Cutting planes from counting electrons and coupling spins: 5 electrons in 8 orbitals of the radical cation of diacetylene

C₄H₂⁺, the radical cation of diacetylene (SMILES C#CC#C, with its heavy atoms numbered from the left). It lies along z. Bond lengths in Å: C1–C2, C3–C4 1.23; C2–C3 1.33. We keep 5 electrons in 8 localized ROHF/6-31G orbitals of the doublet, and freeze the other 20. Filled in the mean field: 1 = πx(C1–C2), 2 = πx(C3–C4). Half filled: 3 = py(C1) + py(C2) − py(C3) − py(C4). Empty: 4 = πx*(C1–C2), 5 = πx*(C3–C4), 6 = πy*(C3–C4), 7 = outer πx(C1–C2), 8 = outer πx(C3–C4). Outer orbitals lie beyond the valence shells.

H = Σ h_pq E_pq + ½ Σ (pq|rs)(E_pq E_rs − δ_qr E_ps), where E_pq = a_p†a_q + b_p†b_q, and a and b annihilate up and down electrons. Our bounds are for this finite model, defined by these rounded integrals, with h_pq = h_qp, (pq|rs) = (qp|rs) = (rs|pq) and all others zero. Repulsion integrals under 15 were replaced by their mean field. All energies are in millihartree.
h11 = −1926, h22 = −1926, h33 = −1923, h44 = −1565, h55 = −1565, h66 = −1589, h77 = −927, h88 = −861, h12 = −65, h14 = 95, h15 = −12, h17 = 155, h18 = −16, h24 = 12, h25 = −95, h27 = 18, h28 = 155, h36 = 73, h45 = 136, h47 = −35, h48 = 15, h57 = −5, h58 = 6, h78 = −61
(11|11) = 475, (11|22) = 220, (11|33) = 320, (11|44) = 483, (11|55) = 231, (11|66) = 225, (11|77) = 388, (11|88) = 195, (22|22) = 475, (22|33) = 320, (22|44) = 231, (22|55) = 483, (22|66) = 444, (22|77) = 209, (22|88) = 382, (33|33) = 341, (33|44) = 329, (33|55) = 329, (33|66) = 348, (33|77) = 279, (33|88) = 276, (44|44) = 511, (44|55) = 243, (44|66) = 236, (44|77) = 396, (44|88) = 201, (55|55) = 511, (55|66) = 467, (55|77) = 216, (55|88) = 390, (66|66) = 504, (66|77) = 210, (66|88) = 368, (77|77) = 347, (77|88) = 188, (88|88) = 351
(14|14) = 142, (15|15) = 16, (17|17) = 55, (24|24) = 16, (25|25) = 142, (28|28) = 55, (36|36) = 88, (47|47) = 55, (56|56) = 20, (58|58) = 57, (78|78) = 20
(11|15) = −45, (11|17) = −80, (11|18) = 16, (11|24) = −41, (11|25) = 47, (11|28) = −15, (11|36) = −66, (11|48) = 23, (11|57) = 15, (11|78) = −29, (22|14) = −47, (22|15) = 41, (22|17) = −15, (22|24) = 45, (22|27) = −18, (22|28) = −79, (22|36) = 28, (22|48) = −17, (22|57) = −20, (22|58) = 22, (22|78) = 46, (33|17) = −45, (33|28) = −46, (44|15) = −44, (44|17) = −98, (44|18) = 18, (44|24) = −43, (44|25) = 52, (44|28) = −19, (44|36) = −69, (44|45) = 15, (44|48) = 26, (44|57) = 17, (44|78) = −29, (55|14) = −52, (55|15) = 43, (55|17) = −19, (55|24) = 44, (55|27) = −23, (55|28) = −96, (55|36) = 28, (55|45) = 15, (55|48) = −20, (55|57) = −23, (55|58) = 23, (55|78) = 46, (66|14) = −48, (66|15) = 36, (66|17) = −19, (66|24) = 38, (66|27) = −20, (66|28) = −87, (66|36) = 41, (66|48) = −17, (66|57) = −19, (66|58) = 27, (66|78) = 40, (77|15) = −31, (77|17) = −50, (77|24) = −29, (77|25) = 44, (77|36) = −52, (77|47) = −15, (77|48) = 16, (77|78) = −25, (88|14) = −24, (88|15) = 29, (88|24) = 32, (88|25) = −42, (88|28) = −52, (88|36) = 47, (88|58) = 35, (88|78) = 31
(12|14) = −25, (12|25) = 25, (14|45) = −26, (14|47) = −70, (14|78) = −33, (15|36) = 15, (17|36) = 16, (24|36) = 15, (25|36) = −85, (25|45) = 26, (25|58) = −69, (28|58) = −23, (36|45) = −15, (36|58) = 44

How far can a lower bound on the energy E of the lowest doublet be raised by linear inequalities that can be derived by hand, with no new matrix conditions? The variational 2-RDM (two-electron reduced density matrix) lower bound, or bootstrap, is a semidefinite program. Its unknowns are the one- and two-body moments (expectation values), and it minimizes ⟨H⟩ under conditions that the true state meets. The moments that it finds, the minimizer, need not be those of any state. They can be taken real, and averaged over spin rotations and the changes of orbitals' signs that leave H unchanged. For an open shell, averaging over rotations makes the program smaller but the bound weaker. We start with the sum rules ⟨N⟩ = 5, ⟨E_pq N⟩ = 5⟨E_pq⟩ and ⟨S²⟩ = ¾, and with ⟨O†O⟩ ≥ 0 for every O that removes two electrons (the P condition), adds two (Q) or moves one (G). At each step we try several further conditions, and keep the cheapest that gains at least half as much as the best.

For orbital 1, say, n1 = E11, m1 = 2 − n1, q1 = n1 − 1, S1 is its spin, and z1, s1 and d1 project on zero, single and double occupation. A configuration lists the number of electrons in each orbital. The upper bound comes from a trial state, here the lowest doublet eigenvector, at −6587.105. Its main configurations, with their weights rounded down, are 22100000 91.6%, 02120000 3.3%, 20102000 2.6%, 21001100 1.2%, 02111000 0.21%, 21010100 0.17%. Numbers are computed in floating point unless they are called proved. Proved bounds are rounded outwards. Unproved energies and gains can be off by 1 in their last digit, as we round them so that they add up. Working uses the printed numbers, an expectation value given without working uses the unrounded moments, and a 0 may be a small number rounded.

Step 1. P, Q and G give −6605.551, which leaves a gap of 18.446. We show a few of the moments, rounded, in units of 10⁻³. We mostly pick ones that differ a lot from the trial state's, or that a test below depends on.
moment | meaning | trial state | minimizer
q3 | excess electrons in orbital 3 | −16 | 689
s3 | orbital 3 singly occupied | 984 | 295
z2 | πx(C3–C4) empty | 29 | 24
m1n5 | holes in πx(C1–C2) times electrons in πx*(C3–C4) | 12 | 86
m2n5 | holes in πx(C3–C4) times electrons in πx*(C3–C4) | 125 | 136
S2·S3 | spin correlation of πx(C3–C4) and orbital 3 | 0 | 20
E21 | an electron from πx(C1–C2) to πx(C3–C4) | 17 | 336
Against the trial state, the minimizer changes the terms of H that move no electrons by +56.08. Among the others, it saves most on moving an electron from πx(C1–C2) to πx(C3–C4) (−41.55), then two electrons from πx(C3–C4) and orbital 3 to πx*(C3–C4) and πy*(C3–C4) (−14.48), then a pair from orbital 3 to πy*(C3–C4) (−12.76).

To find the numbered tests, we scan thousands of simple inequalities at the minimizer, and pick a few that it breaks, favouring short ones with a large estimated gain.

(1) X = m2 − n5, or 2 less the electrons in πx(C3–C4) and πx*(C3–C4), takes integer values, so X² ≥ X.
⟨X⟩ = ⟨m2 − n5⟩ = 471 − 72 = 399
⟨X²⟩ = ⟨m2 + n5 + 2 z2 + 2 d5 − 2 m2n5⟩ = 471 + 72 + 2(24) + 2(24) − 2(136) = 367
⟨½X(X − 1)⟩ = ½(367) − ½(399) = −16, which is impossible. The trial state gives 5.1. Mixing in 16/21.1 ≈ 76% of the trial state would repair it, so alone it can close at most that much of the gap.

(2) An odd number of electrons in πx(C1–C2), πx(C3–C4), πx*(C1–C2) and πx*(C3–C4) leaves a net spin. With Y = m1 + m2 − n4 − n5 − 1 and T = S1 + S2 + S4 + S5, Y + 2Tz is odd, so its square is at least 1, and averaging over rotations gives 3Y² + 4T² ≥ 3.
⟨Y²⟩ = ⟨1 − m1 − m2 + 3 n4 + 3 n5 + 2 z1 + 2 z2 + 2 d4 + 2 d5 + 2 m1m2 − 2 m1n4 − 2 m1n5 − 2 m2n4 − 2 m2n5 + 2 n4n5⟩ = 1000 − 413 − 471 + 3(73) + 3(72) + 2(29) + 2(24) + 2(32) + 2(24) + 2(130) − 2(136) − 2(86) − 2(75) − 2(136) + 2(51) = 265
⟨T²⟩ = ⟨¾ s1 + ¾ s2 + ¾ s4 + ¾ s5 + 2 S1·S2 + 2 S1·S4 + 2 S1·S5 + 2 S2·S4 + 2 S2·S5 + 2 S4·S5⟩ = ¾(355) + ¾(423) + ¾(9) + ¾(24) + 2(−33) + 2(−1) + 2(−17) + 2(−12) + 2(−1) + 2(−3) ≈ 474
⟨3Y² + 4T² − 3⟩ = 3(265) + 4(474) − 3000 = −309, which is impossible. The trial state gives 0.1.

(3) Let T = S3 + S6, the spin of orbital 3 and πy*(C3–C4), and R = S − T. They must couple to spin ½, so T·S = ½(S² + T² − R²) is 0 if T² = 0, and otherwise has these ranges: T² = ¾, −¼ to ¾; T² = 2, −½ to 1. So T² − T·S ≥ 0.
⟨T·R⟩ = ⟨S1·S3 + S2·S3 + S3·S4 + S3·S5 + S3·S7 + S3·S8 + S1·S6 + S2·S6 + S4·S6 + S5·S6 + S6·S7 + S6·S8⟩ = 13 + 20 + 5 + (−2) + 0 + 0 + 2 + (−1) + 0 + 3 + 0 + 0 = 40
With T·S = T² + T·R, ⟨T² − T·S⟩ = ⟨−T·R⟩ = −40, which is impossible. The trial state gives 0.

A triangle inequality says that the probabilities of an occupation pattern on three spin orbitals and of its opposite have a nonnegative sum.
A condition's cost is its number of Lagrange multipliers: one for an equation or inequality, and r(r + 1)/2 for each spin block with r rows, which makes 6304 for P, Q and G. Its gain is the rise in the bound when we add it and solve again.
condition | cost | gain
(1) alone | 1 | 0.622
(2) alone | 1 | 0.957
(3) alone | 1 | 1.168
(1) for every choice of orbitals | 28 | 0.662
(3) for every choice of orbitals | 28 | 1.168
all triangle inequalities | 1120 | 0.484
We keep (3) alone, and the gap falls to 17.278.

Step 2.
moment | meaning | trial state | minimizer
q3 | excess electrons in orbital 3 | −16 | 659
s3 | orbital 3 singly occupied | 984 | 329
z2 | πx(C3–C4) empty | 29 | 23
m2n5 | holes in πx(C3–C4) times electrons in πx*(C3–C4) | 125 | 135
E21 | an electron from πx(C1–C2) to πx(C3–C4) | 17 | 329

(4) X = m2 + n7 − n5 − n8 takes integer values, so X² ≥ X.
⟨X⟩ = ⟨m2 + n7 − n5 − n8⟩ = 457 + 3 − 72 − 3 = 385
⟨X²⟩ = ⟨m2 + n5 + n7 + n8 + 2 z2 + 2 d5 + 2 d7 + 2 d8 − 2 m2n5 + 2 m2n7 − 2 m2n8 − 2 n5n7 + 2 n5n8 − 2 n7n8⟩ = 457 + 72 + 3 + 3 + 2(23) + 2(24) + 2(1) + 2(1) − 2(135) + 2(2) − 2(5) − 2(1) + 2(0) − 2(0) = 355
⟨½X(X − 1)⟩ = ½(355) − ½(385) = −15, which is impossible. The trial state gives 5.1. So alone it can close at most 15/20.1 ≈ 75% of the gap.

(5) An odd number of electrons in πx*(C3–C4) and outer πx(C3–C4) leaves a net spin. With Y = 2 m2 − n5 − n8 − 1 and T = S5 + S8, Y + 2Tz is odd, so 3Y² + 4T² ≥ 3.
⟨Y²⟩ = ⟨1 + 3 n5 + 3 n8 + 8 z2 + 2 d5 + 2 d8 − 4 m2n5 − 4 m2n8 + 2 n5n8⟩ = 1000 + 3(72) + 3(3) + 8(23) + 2(24) + 2(1) − 4(135) − 4(5) + 2(0) = 899
⟨T²⟩ = ⟨¾ s5 + ¾ s8 + 2 S5·S8⟩ = ¾(23) + ¾(1) + 2(0) = 18
⟨3Y² + 4T² − 3⟩ = 3(899) + 4(18) − 3000 = −231, which is impossible. The trial state gives 65. So alone it can close at most 231/296 ≈ 78% of the gap.

condition | cost | gain
(4) alone | 1 | 0.515
(5) alone | 1 | 0.403
(2) alone | 1 | 0.133
(4) and (5) | 2 | 0.532
(1) for every choice of orbitals | 28 | 0.803
(5) for every choice of orbitals | 168 | 0.651
The last addition has cut the gain of (2) from 0.957 to 0.133. We keep (4) alone, and the gap falls to 16.763.

Step 3. The unit is now 10⁻⁴.
moment | meaning | trial state | minimizer
q3 | excess electrons in orbital 3 | −159 | 6575
s3 | orbital 3 singly occupied | 9841 | 3302
m2n5 | holes in πx(C3–C4) times electrons in πx*(C3–C4) | 1250 | 1304
m2n8 | holes in πx(C3–C4) times electrons in outer πx(C3–C4) | 32 | 50
E21 | an electron from πx(C1–C2) to πx(C3–C4) | 166 | 3333

(6) X = m2 − n5 − n8, or 2 less the electrons in πx(C3–C4), πx*(C3–C4) and outer πx(C3–C4), takes integer values, so X² ≥ X.
⟨X⟩ = ⟨m2 − n5 − n8⟩ = 4482 − 718 − 31 = 3733
⟨X²⟩ = ⟨m2 + n5 + n8 + 2 z2 + 2 d5 + 2 d8 − 2 m2n5 − 2 m2n8 + 2 n5n8⟩ = 4482 + 718 + 31 + 2(287) + 2(260) + 2(9) − 2(1304) − 2(50) + 2(7) = 3649
⟨½X(X − 1)⟩ = ½(3649) − ½(3733) = −42, which is impossible. The trial state gives 45. So alone it can close at most 42/87 ≈ 48% of the gap.

(7) An odd number of electrons in πy*(C3–C4) and outer πx(C3–C4) leaves a net spin. With Y = 2 q3 + n6 + n8 − 1 and T = S6 + S8, Y + 2Tz is odd, so 3Y² + 4T² ≥ 3.
⟨Y²⟩ = ⟨5 − 4 q3 − n6 − n8 − 4 s3 + 2 d6 + 2 d8 + 4 q3n6 + 4 q3n8 + 2 n6n8⟩ = 50000 − 4(6575) − 442 − 31 − 4(3302) + 2(78) + 2(9) + 4(−214) + 4(−14) + 2(11) = 9303
⟨T²⟩ = ⟨¾ s6 + ¾ s8 + 2 S6·S8⟩ = ¾(286) + ¾(13) + 2(0) ≈ 224
⟨3Y² + 4T² − 3⟩ = 3(9303) + 4(224) − 30000 = −1195, which is impossible. The trial state gives 1900. So alone it can close at most 1195/3095 ≈ 39% of the gap.

condition | cost | gain
(6) alone | 1 | 0.216
(7) alone | 1 | 0.138
(6) and (7) | 2 | 0.351
(1) for every choice of orbitals | 28 | 0.288
(6) for every choice of orbitals | 56 | 0.309
(7) for every choice of orbitals | 168 | 0.275
(5) for every choice of orbitals | 168 | 0.275
We keep (6) alone, and the gap falls to 16.547.

Step 4. The unit is now 10⁻³.
moment | meaning | trial state | minimizer
n4 | electrons in πx*(C1–C2) | 77 | 76
q3 | excess electrons in orbital 3 | −16 | 657
s3 | orbital 3 singly occupied | 984 | 331
z1 | πx(C1–C2) empty | 38 | 27
E21 | an electron from πx(C1–C2) to πx(C3–C4) | 17 | 336
Against the trial state, the minimizer changes the terms of H that move no electrons by +57.78. Among the others, it saves most on moving an electron from πx(C1–C2) to πx(C3–C4) (−41.45).

(8) An odd number of electrons in πx*(C1–C2) and outer πx(C1–C2) leaves a net spin. With Y = 2 m1 − n4 − n7 − 1 and T = S4 + S7, Y + 2Tz is odd, so 3Y² + 4T² ≥ 3.
⟨Y²⟩ = ⟨1 + 3 n4 + 3 n7 + 8 z1 + 2 d4 + 2 d7 − 4 m1n4 − 4 m1n7 + 2 n4n7⟩ = 1000 + 3(76) + 3(3) + 8(27) + 2(32) + 2(1) − 4(137) − 4(4) + 2(0) = 955
⟨T²⟩ = ⟨¾ s4 + ¾ s7 + 2 S4·S7⟩ = ¾(12) + ¾(1) + 2(0) = 9.75
⟨3Y² + 4T² − 3⟩ = 3(955) + 4(9.75) − 3000 = −96, which is impossible. The trial state gives 77. So alone it can close at most 96/173 ≈ 55% of the gap.

condition | cost | gain
(8) alone | 1 | 0.130
(1) for every choice of orbitals | 28 | 0.110
(8) for every choice of orbitals | 168 | 0.266
(7) for every choice of orbitals | 168 | 0.266
We keep (8) for every choice of orbitals, and the gap falls to 16.281.

One more scan finds no promising inequality that differs much from the earlier tests, so we stop.

Erdahl's T1 condition is ⟨O†O + OO†⟩ ≥ 0 for any sum O of products of three annihilators. The three-body terms cancel. T2 is like T1, but for products of a creator followed by two annihilators. T2′ extends T2 by letting each of its two squares add its own single annihilators, on any of the same orbitals, to O.
These four additions cost 171, and close 12% of the gap. Leaving out each addition in turn would lose 1.410, 0.000, 0.207 and 0.266. So (4) could now be dropped. For comparison, P, Q and G would leave 13.822 with all of T1 at a cost of 15792, or 3.407 with all of T2′ at a cost of 164856. On top of all of T2′, our inequalities would still gain 0.841, so it doesn't imply them all.

For the member of the multiplet with Sz = S, which S₊ annihilates, instead of the average over rotations, P, Q and G alone would cost 18200 and leave an energy gap of 10.670.

For the conditions that we kept, the Lagrange multipliers write H as a constant plus terms with nonnegative expectation values (a sum-of-squares certificate, too long to print). Rounding them and the trial state, checking in exact arithmetic and rounding the result outwards proves −6603.386 ≤ E ≤ −6587.104.
Evaluating the certificate in the trial state shows where the remaining gap is, rounded so as to add up: 5.717 in P, 1.172 in Q, 8.478 in G, 0.001 in (3), 0.329 in (6) and 0.584 in (8) for every choice of orbitals. The other condition has under 0.001.